Rydberg blockade on a 21-site patch of the square lattice, at detuning Δ = 1

21 atoms sit on a square grid of spacing 1 (dots are empty):
  .  1  2  .  .  .
  3  4  5  6  7  8
  9 10 11 12 13  .
 14 15 16 17 18 19
  . 20 21  .  .  .
A radius of 1.2 blockades 30 pairs. No such pair may be doubly excited. In units of half the Rabi frequency, H = −Σ σˣᵢ − Δk on the allowed configurations, where k counts excited atoms and Δ = 1. Bound the lowest energy E₀.

Bounds, including those on Hψ/ψ, ⟨k⟩ and the cliques' levels, are rounded outwards (lower ones down, upper ones up). Widths come from the printed bounds.

Keeping the blockade only inside the cliques {1,2}, {3,4}, {5,6}, {7,8}, {9}, {10,11}, {12,13}, {14,15}, {16,17}, {18,19}, {20,21} enlarges the space, which can only lower the energy. Each clique is then a superatom whose drive grows as √size, with lowest level −(1 + √(1 + 4×2))/2 = −2 and −(1 + √(1 + 4×1))/2 > −1.619, so E₀ ≥ −10×2 − 1.619 = −21.619.

Off-diagonal elements are ≤ 0, so E₀ ≥ min Hψ/ψ for any ψ > 0 (Barta). The N(k) configurations with k excitations leave at most F(k) atoms free to be excited. Take ψ = 1.03ᵏ. Then Hψ/ψ (last column) is lowest for an excited set that leaves the most free:
k | N | such a set | its free atoms | F | −k/1.03 − k − 1.03F ≥
0 | 1 | {} | {1…21} | 21 | −21.63
1 | 21 | {8} | {1…6,9…21} | 19 | −21.55
2 | 180 | {8,19} | {1…6,9…17,20,21} | 17 | −21.46
3 | 826 | {8,13,19} | {1…6,9,10,11,14,15,16,17,20,21} | 15 | −21.37
4 | 2240 | {6,8,13,19} | {1,2,3,4,9,10,11,14,15,16,17,20,21} | 13 | −21.28
5 | 3747 | {2,6,8,13,19} | {3,4,9,10,11,14,15,16,17,20,21} | 11 | −21.19
6 | 3931 | {2,6,8,13,17,19} | {3,4,9,10,11,14,15,20,21} | 9 | −21.1
7 | 2595 | {2,6,8,11,13,17,19} | {3,4,9,14,15,20,21} | 7 | −21.01
8 | 1072 | {2,4,6,8,11,13,17,19} | {9,14,15,20,21} | 5 | −20.92
9 | 267 | {2,4,6,8,9,11,13,17,19} | {15,20,21} | 3 | −20.83
10 | 34 | {2,4,6,8,9,11,13,15,17,19} | {21} | 1 | −20.74
11 | 1 | {2,4,6,8,9,11,13,15,17,19,21} | {} | 0 | −21.68
So this ψ gives E₀ ≥ −21.68. From above, ψ = 1.3ᵏ weights the rows by N×1.69ᵏ ≈ 1, 35.5, 514, 3987, 18,272, 51,656, 91,585, 102,175, 71,333, 30,026, 6462, 321. The unrounded weights give ⟨k⟩ ≥ 6.690, so E₀ ≤ −(1 + 2/1.3)⟨k⟩ ≤ −16.98.

Now let ψ be any function of k. Barta gives E₀ ≥ −21.01 if every ratio r(k) = ψ(k+1)/ψ(k) has F(k)r(k) ≤ 21.01 − k − k/r(k−1). Rounding each down:
  r(0) = 21.01/21 → 1
  r(1) = (21.01 − 1 − 1/1)/19 → 1
  r(2) = (21.01 − 2 − 2/1)/17 → 1
  r(3) = (21.01 − 3 − 3/1)/15 → 1
  r(4) = (21.01 − 4 − 4/1)/13 → 1
  r(5) = (21.01 − 5 − 5/1)/11 → 1
  r(6) = (21.01 − 6 − 6/1)/9 → 1.001
  r(7) = (21.01 − 7 − 7/1.001)/7 → 1.002
  r(8) = (21.01 − 8 − 8/1.002)/5 → 1.005
  r(9) = (21.01 − 9 − 9/1.005)/3 → 1.018
  r(10) = (21.01 − 10 − 10/1.018)/1 → 1.186
and finally 21.01 − 11 − 11/1.186 ≈ 0.74 ≥ 0. This is a tridiagonal eigenproblem with squared off-diagonals (k+1)F(k) = 21, 38, 51, 60, 65, 66, 63, 56, 45, 30, 11. Rayleigh's upper bound replaces F(k) by its mean (k+1)N(k+1)/N(k), giving 21, 2²×180/21 ≈ 34.3, 3²×826/180 ≈ 41.3, 4²×2240/826 ≈ 43.4, 5²×3747/2240 ≈ 41.8, 6²×3931/3747 ≈ 37.8, 7²×2595/3931 ≈ 32.3, 8²×1072/2595 ≈ 26.4, 9²×267/1072 ≈ 20.2, 10²×34/267 ≈ 12.7, 11²×1/34 ≈ 3.56.

Or each excited atom brings its own factor:
atoms | neighbours | factor | true occupation ≈
8, 19 | 8: {7} | 1.09 | 0.72
1, 20 | 1: {2,4} | 0.9 | 0.07
2, 21 | 2: {1,5} | 1.09 | 0.61
3, 14 | 3: {4,9} | 0.9 | 0.13
6, 17 | 6: {5,7,12} | 1.09 | 0.70
7, 18 | 7: {6,8,13} | 0.9 | 0.002
9 | 9: {3,10,14} | 1.09 | 0.49
13 | 13: {7,12,18} | 1.09 | 0.71
4, 15 | 4: {1,3,5,10} | 1.09 | 0.51
5, 16 | 5: {2,4,6,11} | 0.9 | 0.01
10 | 10: {4,9,11,15} | 0.9 | 0.04
11 | 11: {5,10,12,16} | 1.09 | 0.66
12 | 12: {6,11,13,17} | 0.9 | 0.001
Of the 14,915 configurations, none is worse than the first of these three:
  {1,3,5,7,10,12,14,16,18,20} excited, none free: −10 − 10/0.9 ≥ −21.112
  {2,4,6,8,9,11,13,15,17,19,21} excited, none free: −11 − 11/1.09 ≥ −21.092
  none excited, all free: −10×0.9 − 11×1.09 ≥ −20.990
So E₀ ≥ −21.112, against −21.68 with one factor.

Barta's and Rayleigh's bounds, each optimized separately, with parameters counted after symmetry and widths relative to the 7.0559 that driving provably gains below −11:
  ψ(k), from the two tridiagonal eigenvalues (11 parameters): [−21.0038, −17.0475], 56%
  a factor per excited atom (13 parameters, 0.1 s): [−21.0632, −18.0058], 43%
  × a function of k (23 parameters, 0.4 s): [−20.0665, −18.0083], 29%
  × a factor per free atom (35 parameters, 2 s): [−18.6436, −18.0424], 8.5%
  × pair factors at distance 2 in the blockade graph (59 parameters, 5 s): [−18.4370, −18.0441], 5.6%
  eigenvector (all 14,915 configurations): [−18.0560, −18.0559]

Eigenvectors also give E₀ ≥ −16.3129 at Δ = 0.75 and −19.9972 at 1.25. By concavity in Δ, the ground state's ⟨k⟩ lies between 4(18.0559 − 16.3129) = 6.972 and 4(19.9972 − 18.0559) = 7.7652.